A stack of two layers of electrons

Fermions with the Coulomb interaction fill parallel planes, each with density 1/(πr_s²) and a neutralizing background in that plane, with no tunnelling. In Hartree units, we bound the ground-state energy per particle, ε, for d = 0.6, 1 and 3.

Layer | Height z | Charge | r_s | Flavours | Principal masses
1 | 0 | −1 | 1.5 | 2 | 5, 20
2 | d | −1 | 1 | 2 | 2

Bounds on ε are rounded outwards (lower ones down, upper ones up). Gaps and the trial's gain come from the printed numbers.

A layer with ν flavours has kinetic energy at least t = 1/(ν m r_s²), and its Fermi sea has the exchange energy −8/(3π√ν r_s), with m the masses' geometric mean and exchange reduced by the ellipse. From above, each layer is independently a sea, a polarized sea or a crystal (a polarized determinant of Gaussians on a triangular lattice). Let x be its share of the particles.

Layer | Share x | t | Exchange | Best state | Kinetic | Potential
1 | 4/13 | 0.0222 | −0.388 | crystal | 0.0962 | −0.6495
2 | 9/13 | 0.2500 | −0.600 | sea | 0.2500 | −0.6002
So Σxt = 0.1799 and ε ≤ −0.412.

From below (Onsager, Lieb–Narnhofer), smear each charge of layer i, and its background, over a ball of radius Rᵢ, and let zᵢⱼ be the layers' distances. By Newton's theorem that can only lower repulsion. The smeared energy is positive, once the self-energies 3x/(5R) are added. A sheet's potential is −2πn|z|, so unsmearing the backgrounds costs xᵢ⟨|zᵢⱼ + h − h′| − zᵢⱼ⟩/r_s,j² for each ordered pair of layers, h and h′ being heights in their balls. Within a layer that's 18xR/(35r_s²). For hollow shells 3/5 and 18/35 become 1/2 and 2/3.

d = 0.6 | 1 | 2
R | 1.02 | 0.96
R/r_s | 0.68 | 0.96
self-energy | 0.1810 | 0.4327
own background | 0.0717 | 0.3418
The overlap 1–2 (1.02 + 0.96 > 0.6) costs 0.0700. So ε ≥ 0.1799 − 0.6137 − 0.4135 − 0.0700, which certifies −0.918.

d = 1 | 1 | 2
R | 1.19 | 1.01
R/r_s | 0.79 | 1.0
self-energy | 0.1551 | 0.4113
own background | 0.0837 | 0.3596
The overlap 1–2 (1.19 + 1.01 > 1) costs 0.0263. So ε ≥ 0.1799 − 0.5664 − 0.4433 − 0.0263, which certifies −0.857.

d = 3 | 1 | 2
R | 1.62 | 1.08
R/r_s | 1.1 | 1.1
self-energy | 0.1140 | 0.3846
own background | 0.1139 | 0.3845
No two layers' balls overlap. So ε ≥ 0.1799 − 0.4986 − 0.4984, which certifies −0.818.

ε ≥ | d = 0.6 | d = 1 | d = 3
equal shells | −0.967 (R = 0.78) | −0.903 (R = 0.84) | −0.872 (R = 0.95)
unequal shells | −0.967 | −0.900 | −0.857
unequal balls | −0.918 | −0.857 | −0.818
best gap/0.592, the trial's gain over Σxt | 85% | 75% | 69%